Free energy of the Ising model with four-spin terms on the medial martini lattice

The infinite medial martini lattice has sites A to F in each cell (x,y). The bonds are A–B, A–C, A–E(1,−1), A–F(0,−1), B–C, B–D, B–E, C–D, C–F, D–E, D–F, E–F(−1,0) and their translates, where a bare letter means cell 0. Each site has a spin + or −, and δᵢⱼ is 1 for equal spins and 0 otherwise. Likewise tᵢⱼₖₗ = 1 marks four spins whose product is +. The Boltzmann weight has a factor (2/3)^δᵢⱼ for each bond and (2/3)^(tᵢⱼₖₗ) for each set of four sites that form a ring of bonds. Z sums these weights on a box of N sites with free boundaries. Bound p = lim (ln Z)/N, which is −βf per site.

Bounds are rounded outwards (lower ones down, upper ones up), and the gaps between them come from the printed numbers.

The best product state found is uniform. By Gibbs–Bogoliubov, p is at least any state's entropy plus its mean log weight, here ln 2 + ln(2/3) + (1/4) ln(2/3), so p ≥ 0.1863.

Order the sites by y, then x, then letter, and write the weight as a product of one factor W per site, which depends on that site and on a few earlier ones, its shield. Summing over the last site turns its W into a number R(shield), and so on backwards, so each site multiplies Z by between min R and max R. Moving a positive factor from some sites in one W to their translates in another leaves p unchanged, and can make R more even. Each site is numbered 0, and its shield 1, 2, … is the first k of its list, but always includes those before the semicolon, with which it interacts.
A: E(1,−1), F(0,−1); F(−1,0), E(2,−1), F(1,−1), E(3,−1), F(2,−1), E(−1,0), F(−2,0), E(4,−1)
B: A; F(−1,0), E(2,−1), F(1,−1), E(−1,0), F(−2,0), E(3,−1), F(2,−1), E(−2,0), F(−3,0)
C: B, A; F(−1,0), E(2,−1), F(1,−1), E(3,−1), F(2,−1), E(−1,0), F(−2,0), E(4,−1)
D: C, B, A; F(−1,0), E(2,−1), F(1,−1), E(3,−1), F(2,−1), E(−1,0), F(−2,0)
E: D, C, B, F(−1,0); E(−1,0), F(−2,0), E(−2,0), F(−3,0), E(2,−1), F(1,−1)
F: D, C, B; E(2,−1), F(1,−1), E(3,−1), F(2,−1), E, F(−1,0), E(4,−1)
Shield states are listed up to reversing all spins.

With nothing moved, only the sites that interact with site 0 matter.
A: W = (2/3)^(δ₀₁ + δ₀₂), so R(++) = 4/9 + 1 = 13/9, R(+−) = 2×2/3 = 4/3.
B: W = (2/3)^δ₀₁, and R = 2/3 + 1 = 5/3 always.
C: W = (2/3)^(δ₀₁ + δ₀₂), so R(++) = 4/9 + 1 = 13/9, R(+−) = 2×2/3 = 4/3.
D: W = (2/3)^(t₀₁₂₃ + δ₀₁ + δ₀₂), so R(+++) = 8/27 + 1 = 35/27, R(++−) = R(+−+) = R(+−−) = 4/9 + 2/3 = 10/9.
E: W = (2/3)^(t₀₁₂₃ + δ₀₁ + δ₀₃ + δ₀₄), so R(++++) = 16/81 + 1 = 97/81, R(++−+) = R(+−+−) = R(+−−−) = 2×4/9 = 8/9, and otherwise R = 26/27.
F: W = (2/3)^(t₀₁₂₃ + δ₀₁ + δ₀₂), so R(+++) = 8/27 + 1 = 35/27, R(++−) = R(+−+) = R(+−−) = 4/9 + 2/3 = 10/9.
Hence 4/3 × 5/3 × 4/3 × 10/9 × 8/9 × 10/9 ≤ e^(6p) ≤ 13/9 × 5/3 × 13/9 × 35/27 × 97/81 × 35/27, and 0.196 ≤ p ≤ 0.325.

At k = 1, move factors from 1,2 of A to 0,4 of E; 1,2 of C to 0,1 of B; 2,3 of D to 0,1 of B; 1,2 of D to 0,1 of C; 1,3 of D to 0,2 of C; 2,3 of E to 0,1 of C; 1,2 of E to 0,1 of D; 2,3 of F to 0,1 of C; 1,2 of F to 0,1 of D and 1,3 of F to 0,2 of D.
A: W = (2/3)^(δ₀₁ + δ₀₂) · (12/13)^δ₁₂, and R = 16/39 + 12/13 = 4/3 always.
B: W = (2/3)^δ₀₁ · (30/29)^δ₀₁ · (22/21)^δ₀₁, and R = 440/609 + 1 = 1049/609 always.
C: W = (2/3)^(δ₀₁ + δ₀₂) · (29/30)^δ₁₂ · (27/26)^δ₀₁ · (16/15)^δ₀₂ · (21/19)^δ₀₁ · (13/12)^δ₀₁, so R(++) = 0.56982 + 0.96667 ≈ 1.536, R(+−) = 0.829 + 0.711 = 1.540.
D: W = (2/3)^(t₀₁₂₃ + δ₀₁ + δ₀₂) · (21/22)^δ₂₃ · (26/27)^δ₁₂ · (15/16)^δ₁₃ · (21/19)^δ₀₁ · (13/12)^(δ₀₁ + δ₀₂), so R(+++) = 0.331 + 0.862 = 1.193, R(++−) = 0.555 + 0.642 = 1.197, R(+−+) = 0.7484 + 0.4514 ≈ 1.200, R(+−−) = 0.508 + 0.689 = 1.197.
E: W = (2/3)^(t₀₁₂₃ + δ₀₁ + δ₀₃ + δ₀₄) · (13/12)^δ₀₄ · (19/21)^(δ₁₂ + δ₂₃), so R(++++) = 0.1752 + 0.8186 = 0.9938, R(+++−) = 0.24255 + 0.59121 ≈ 0.8338, R(++−+) = R(+−−−) = 0.4356 + 0.4021 = 0.8377, R(++−−) = R(+−−+) = 0.6032 + 0.2904 = 0.8936, R(+−++) = 0.3210 + 0.6667 = 0.9877, R(+−+−) = 0.4444 + 0.4815 = 0.9259.
F: W = (2/3)^(t₀₁₂₃ + δ₀₁ + δ₀₂) · (12/13)^(δ₁₂ + δ₁₃ + δ₂₃), so R(+++) = 0.233 + 0.787 = 1.020, R(++−) = R(+−+) = R(+−−) = 0.4103 + 0.6154 ≈ 1.026.
Hence, rounding outwards, 4/3 × 1049/609 × 1.536 × 1.192 × 0.8337 × 1.019 ≤ e^(6p) ≤ 4/3 × 1049/609 × 1.541 × 1.200 × 0.9938 × 1.026, and 0.212 ≤ p ≤ 0.245.

Next, arbitrary moved factors are optimized for each side separately, the lower one by a local search. The upper bound is then the Markov entropy decomposition, which replaces the entropy per site by that of a site given its shield. Gaps are relative to Δ = p − 0.1863, the gain over uniformly random states, which is 0.0401 at the midpoint of the best bounds.
k | shield states | p ≥ | p ≤ | gap/Δ | time
1 | 21 | 0.219 | 0.234 | 37% | 0.1 s
2 | 22 | 0.220 | 0.232 | 30% | 0.08 s
3 | 28 | 0.2225 | 0.2305 | 20% | 0.08 s
4 | 48 | 0.22624 | 0.22664 | 1.0% | 0.09 s
6 | 192 | 0.2264399 | 0.2264453 | 0.013% | 0.2 s
8 | 768 | 0.2264408 | 0.2264444 | 0.0090% | 0.5 s
10 | 3,072 | 0.226442498 | 0.226442538 | 0.00010% | 7 s

At k = 6, the upper bound is 0.325 with nothing moved, no better with one-site factors, 0.23036 with pairs, no better with triples and 0.2264453 with four-site factors, as with all factors.

The local distribution that attains the k = 10 upper bound has, uncertified, ⟨δᵢⱼ⟩ = 0.431 and ⟨tᵢⱼₖₗ⟩ = 0.421, against 0.500 and 0.500 in the product state. With the weight (2/3)^(tᵢⱼₖₗ) changed to w^(tᵢⱼₖₗ), w = 1000/1503 gives p ≤ 0.226021889 and w = 167/250 gives p ≤ 0.226863693. As p is convex in ln w, with slope (1/2)⟨tᵢⱼₖₗ⟩, chords to p ≥ 0.226442498 prove 0.42102 ≤ ⟨tᵢⱼₖₗ⟩ ≤ 0.42162, averaged over rings.